Effective mass along ∇z from the ground state's density, in a body-centred tetragonal lattice with space group I4₁/a

In the infinite continuum, H = −∇² + (∇²√ρ)/√ρ has ground state √ρ, where

ρ = 1 + 0.35 C₁ + 0.25 C₂
C₁ = cos x cos z + sin y sin z
C₂ = sin(2x + y) sin z − cos(x − 2y) cos z

The coordinates are the phases of the reciprocal basis vectors, in which ∇² = ∂x² + ∂y² + 0.75∂z². For small k along ∇z the lowest band is φ|k|². Bound φ = m/m*, which is also a mean-field condensate's superfluid fraction at this density.

Bounds are rounded outwards (lower ones down, upper ones up). Percentages come from the printed numbers.

For periodic u, the state √ρ exp(iκ(z + u)) has energy κ²J, where J = ⟨ρ|∇(z + u)|²⟩ is a mean over the cell. The best u is exact to order κ², so φ = min J/0.75. Subdividing the cell proves 0.15 ≤ ρ ≤ 1.85, so φ ≥ 0.15. By Cauchy–Schwarz, any conserved current also gives a lower bound. A uniform one gives φ ≥ 1/⟨1/ρ⟩ ≥ 0.87, and straight streamlines (Leggett) the mean of each line's harmonic mean, φ ≥ 0.89. At fixed z, ρ averages to 1, so no u(z) improves on φ ≤ 1.

Any u has a residual r = ∇·ρ∇(z + u), and correcting it would lower J by exactly ⟨r (−∇·ρ∇)⁻¹ r⟩. Replacing ρ there by its extremes puts the minimum between J − R/0.15 and J − R/1.85, where R = ⟨r (−∇²)⁻¹ r⟩. These ten waves are needed, with −∇²f = tf:

wave | t | mean square
f₁ = cos x sin z − sin y cos z | 1.75 | 1/2
f₂ = sin(2x + y) cos z + cos(x − 2y) sin z | 5.75 | 1/2
f₃ = sin x cos y | 2 | 1/4
f₄ = cos x sin y cos 2z | 5 | 1/8
f₅ = cos 2x sin 2z + cos 2y sin 2z | 7 | 1/2
f₆ = sin(3x + y) − sin(x − 3y) | 10 | 1
f₇ = sin 2x sin 2y sin 2z | 11 | 1/8
f₈ = sin(3x + y) cos 2z + sin(x − 3y) cos 2z | 13 | 1/2
f₉ = sin(3x − y) cos 2z + sin(x + 3y) cos 2z | 13 | 1/2
f₁₀ = cos(4x + 2y) sin 2z + cos(2x − 4y) sin 2z | 23 | 1/2

∇z·∇C₁ = −0.75 f₁ and ∇z·∇C₂ = 0.75 f₂. So u = 0 has r = −0.2625 f₁ + 0.1875 f₂ and R = 0.2625²×(1/2)/1.75 + 0.1875²×(1/2)/5.75 ≈ 0.02274, giving 0.797 ≤ φ ≤ 0.984, which gains nothing from below. Next vary u in f₁ and f₂.

−∇·(C₁∇f₁) = −(5/2) f₄ + (7/8) f₅
−∇·(C₂∇f₁) = −(1/2) f₃ − (1/4) f₄ − (3/8) f₅ + (3/4) f₆ − (7/4) f₇ − (9/8) f₈
−∇·(C₁∇f₂) = (3/2) f₃ + (9/4) f₄ + (11/8) f₅ + (7/4) f₆ + (15/4) f₇ + (17/8) f₈
−∇·(C₂∇f₂) = −(13/4) f₉ − (23/8) f₁₀

With coefficients c₁ and c₂, J = 0.75 + 0.2625 c₁ − 0.1875 c₂ + 0.875 c₁² + 2.875 c₂². Near its minimum, u = −0.15 f₁ + 0.03 f₂ has J ≈ 0.72728 and
r = 0.015 f₂ − 0.0345 f₃ − 0.16425 f₄ + 0.0174375 f₅ + 0.00975 f₆ − 0.105 f₇ − 0.0645 f₈ + 0.024375 f₉ + 0.0215625 f₁₀.
Then R ≈ 0.001192 (its largest parts being 57% from f₄, 13% from f₈ and 12% from f₃), so 0.9591 ≤ φ ≤ 0.9689. The best u has the symmetry of ∇z·∇ρ, and all such waves up to a cutoff give:

symmetrized waves in u | J/0.75 ≤ | φ ≥ | φ ≤ | width/(1 − φ) | time
5 with t ≤ 5.75 | 0.9685 | 0.9644 | 0.9682 | 12% | 0.9 ms
11 with t ≤ 11 | 0.9683 | 0.9656 | 0.9681 | 7.7% | 0.9 ms
25 with t ≤ 19 | 0.96781 | 0.96738 | 0.96778 | 1.2% | 1 ms
57 with t ≤ 31.75 | 0.967727 | 0.967670 | 0.967722 | 0.16% | 1 ms
127 with t ≤ 55 | 0.9677142 | 0.9677096 | 0.9677138 | 0.013% | 2 ms
282 with t ≤ 95 | 0.96771299 | 0.96771277 | 0.96771298 | 0.00065% | 7 ms

So 1.03336425 ≤ m*/m ≤ 1.03336448. Second order in ρ − 1 gives 1 − 0.02274/0.75, which is provably too high, by about 6.1% of 1 − φ. Along ∇x, φ lies in [0.9664, 0.9665], so that direction is heavier.

Changing the modulation gives:

ρ | second order | certified φ
1 + 0.175 C₁ + 0.125 C₂ | 0.9924 | [0.9923, 0.9924]
1 + 0.25 C₂ | 0.9959 | [0.9958, 0.9959]
1 + 0.35 C₁ | 0.9738 | [0.9729, 0.9730]